Casimir bounds for Mn₇ as a six-armed star

Sites 1, 3…7 are Mn³⁺ (s = 2); site 2 is Mn²⁺ (s = 5/2). H = Σ J Sᵢ·Sⱼ over 6 bonds (model values, cm⁻¹):
J = 20 on 1–3, 1–4, 1–5, 1–6, 1–7
J = 2 on 1–2
Bound E₀, the lowest of its 93,750 energies, by splitting H into solvable pieces.

Bounds are rounded outwards (lower ones down, upper ones up). Gaps, the slack and its shares come from the printed numbers.

If H is a sum of pieces, E₀ is at least the sum of their lowest eigenvalues. S(A) sums the spins on the sites A, so S(A)² = Σ s(s+1) + 2Σ Sᵢ·Sⱼ. Two such spins of sizes a and b, coupled to c (written a ⊗ b → c), have S(A)·S(B) = [c(c+1) − a(a+1) − b(b+1)]/2. Images are under the 120 symmetries generated by (6 7), (5 6), (4 5) and (3 4).

Minimizing each bond, E₀ ≥ −2×2×(5/2 + 1) − 5×20×2×(2 + 1) = −614. That would need S₁·S(2…7) = −7 − 5×6 = −37, below its minimum −27.

A star is a site with some of its neighbours. A linear program shares the couplings among stars:
  2 S₁·S(2…7) ≥ −2×2×(25/2 + 1) = −54
  18 S₁·S(3…7) ≥ −18×2×(10 + 1) = −396
Pairs in several pieces get their full J: 18 + 2 = 20 on 1–3. So E₀ ≥ −54 − 396 = −450.

Any state's mean energy bounds E₀ from above. A collinear state with 2…7 down satisfies every bond and gives −5×80 − 10 = −410. In a coupled state Sᵢ acts as gᵢS(A) (projection theorem), with g = 1 at first. Joining A to B adds the energy K times the product S(A)·S(B), where K = Σ J gᵢgⱼ over the bonds between them:
  Align S(3…7) to 10: g = 1/5.
  S₁ with S(3…7), 2 ⊗ 10 → 8: product (72 − 6 − 110)/2 = −22, K = 5×20×(1/5) = 20, energy −440; g scales by (6 − 22)/72 = −2/9 and 11/9.
  S(1,3…7) with S₂, 8 ⊗ 5/2 → 21/2: product (120.75 − 72 − 8.75)/2 = 20, K = 2×(−2/9) = −4/9, energy −80/9.
So E₀ ≤ −440 − 80/9 = −4040/9, with S = 21/2.

method | certified E₀ | relative gap to −449.038
6 bonds | ≥ −614.00 | 37%
+ 57 stars | ≥ −450.00 | 0.21%
+ mixtures of S(A)², S(B)², S(A)·S(B) (<0.1 s) | ≥ −450.00 | 0.21%
SDP, ⟨O†O⟩ ≥ 0 for O linear in the spins (4 moments, <0.1 s) | ≥ −614.50 | 37%
SDP, O quadratic (21 moments, <0.1 s) | ≥ −449.040 | <0.001%
collinear | ≤ −410.00 | 8.7%
coupled | ≤ −448.88 | 0.035%
matrix-product state (5 multiplets kept, S = 21/2, 0.3 s) | ≤ −449.038 | 0

Uncertified ⟨Sᵢ·Sⱼ⟩, averaged over images, in the matrix-product state (coupled state in brackets): −4.59 (−4.44) on 1–2, −4.40 (−4.40) on 1–3. The last split's slack, −449.038 + 450 = 0.962, divides among its pieces by how far their means in that state (from unrounded correlations) exceed their minima:
piece | mean | minimum | share with images
2 S₁·S(2…7) | −53.167 | −54 | 87%
18 S₁·S(3…7) | −395.87 | −396 | 14%
Rounding makes the shares total 101%.